Certifying the spin gap of a seven-site cluster with 20 bonds in the Hubbard model

The seven sites have one orbital each, and the 20 bonds are 1–2–…–7, 1–3, 1–4, 1–6, 1–7, 2–4, 2–5, 2–6, 2–7, 3–5, 3–6, 3–7, 4–6, 4–7 and 5–7. The Hamiltonian is H = −t Σ hᵢⱼ + U Σ nᵢ↑nᵢ↓, where hᵢⱼ = Σσ (c†ᵢσ cⱼσ + h.c.) hops along a bond. Here t = −1 and U = 4, so energies are in units of |t|.

For six electrons in this finite lattice model, E(S) is the lowest energy with total spin S. Which spin lies lowest, and by how much?

Bounds are rounded outwards (lower ones down, upper ones up). Gaps and percentages come from the rounded numbers.

The one-electron levels are −1.742, −1 (four times), 0 and 5.742, so six free electrons leave an open shell, with four in the four orbitals at −1.

S | multiplets | free electrons | E(S) ≤ (numerical eigenvector)
0 | 490 | −7.48 | −5.396
1 | 588 | −7.48 | −5.847
2 | 140 | −7.48 | −6.262
3 | 7 | −5.74 | −5.741

The trial states suggest Δ = E(1) − E(2) ≈ 0.415, but a positive lower bound on Δ needs a lower bound on E(1) above −6.262. We minimize ⟨H⟩ over moments for which ⟨A†B⟩ is a positive semidefinite matrix, and verify the dual solution in interval arithmetic. The sector enters as ⟨A†Z⟩ = 0 for Z = Σnᵢ − 6 and the total Sᶻ − S and S⁺, which annihilate a multiplet's top state. Operators that lead to an impossible sector are set to annihilate the state. Moments are averaged over the 240 permutations of the sites that preserve H. Rung 0 draws A and B from 1, cᵢσ, nᵢ, nᵢ↑nᵢ↓, cᵢ↑cᵢ↓ and the spins Sᵢ, and each later rung adds a family, all together with adjoints, spin-rotated images and i ↔ j.

rung | added | moments | seconds | E(1) ≥ | E(2) ≥ | Δ ≥ | Δ ≤
0 | – | 39 and 39 | 0.07 | −7.484 | −7.484 | −1.222 | 1.637
1 | nᵢ↓cᵢ↑ on the 7 sites | 53 and 53 | 0.09 | −6.718 | −6.486 | −0.456 | 0.639
2 | Sᶻᵢcⱼ↑ + S⁻ᵢcⱼ↓ on the 20 bonds | 111 and 111 | 0.3 | −6.213 | −6.307 | 0.049 | 0.460
3 | Sᶻᵢcₖ↑ + S⁻ᵢcₖ↓ on the one pair i, k two bonds apart | 120 and 120 | 0.4 | −6.174 | −6.282 | 0.088 | 0.435
4 | c†ᵢσ cⱼσ′ and cᵢσ cⱼσ′ on the 20 bonds | 151 and 151 | 0.9 | −6.112 | −6.263 | 0.150 | 0.416
5 | nᵢcⱼ↑ on the 20 bonds | 203 and 203 | 1.4 | −6.065 | −6.263 | 0.197 | 0.416
6 | c†ⱼ↓cᵢ↑cᵢ↓ on the 20 bonds | 263 and 263 | 2.1 | −6.034 | −6.263 | 0.228 | 0.416

Rung 2 is the first to prove Δ > 0, and the last bracket is 45% as wide as the expected gap. For the other spins, rung 3 gives E(0) ≥ −6.023 and a certified diagonalization gives E(3) ≥ −5.742. So the ground state is a quintet, and these bounds put every other spin at least 0.228 higher. Here the sectors are small enough for verified Cholesky factorizations of H − E. With the numerical eigenvectors they give −5.8476 ≤ E(1) ≤ −5.8475 and −6.2625 ≤ E(2) ≤ −6.2624, so 0.4148 ≤ Δ ≤ 0.4150. The differences of each rung's two lower bounds, −0.232, 0.094, 0.108, 0.151, 0.198 and 0.229 from rung 1 on, are only estimates, and rung 1 has the sign opposite to the trial states'.

Fixing Sᶻ = 1 alone could never prove this order, since the quintet has such a component too. At rung 6 the bound with no condition on the spin is −6.268, against −6.034 for S = 1.

Some uncertified moments at rung 6, beside the symmetry-averaged trial states', are:

moment | S = 1, optimum | S = 1, trial | S = 2, optimum | S = 2, trial
⟨Sᶻ₁⟩ | −0.027 | −0.026 | −0.026 | −0.026
⟨Sᶻ₂⟩ | 0.211 | 0.210 | 0.410 | 0.410
⟨h₁₂⟩ | −0.428 | −0.429 | −0.442 | −0.442
⟨h₂₃⟩ | −0.244 | −0.247 | −0.251 | −0.251
electrons per orbital at −1.742 | 1.662 | 1.698 | 1.744 | 1.744
electrons per orbital at −1.000 | 0.993 | 1.010 | 1.000 | 1.000
electrons per orbital at 0.000 | 0.340 | 0.220 | 0.237 | 0.237
electrons per orbital at 5.742 | 0.025 | 0.040 | 0.018 | 0.018

For other values of U the first rungs give these lower bounds on Δ.

U | E(2) ≤ | E(1) ≤ | difference | rung 1 | rung 2 | rung 3 | rung 4 | rung 5 | rung 6
−8 | −14.126 | −21.471 | −7.345 | −8.141 | −7.976 | −7.789 | −7.405 | −7.388 | −7.364
−2 | −8.676 | −10.405 | −1.729 | −2.091 | −2.014 | −1.955 | −1.749 | −1.741 | −1.736
1 | −7.046 | −6.890 | 0.156 | −0.130 | 0.033 | 0.053 | 0.135 | 0.139 | 0.147
2 | −6.709 | −6.446 | 0.263 | −0.262 | 0.039 | 0.074 | 0.160 | 0.181 | 0.207
8 | −5.834 | −5.240 | 0.594 | −0.697 | 0.050 | 0.099 | 0.183 | 0.238 | 0.260
16 | −5.533 | −4.785 | 0.748 | −0.908 | 0.027 | 0.095 | 0.221 | 0.280 | 0.301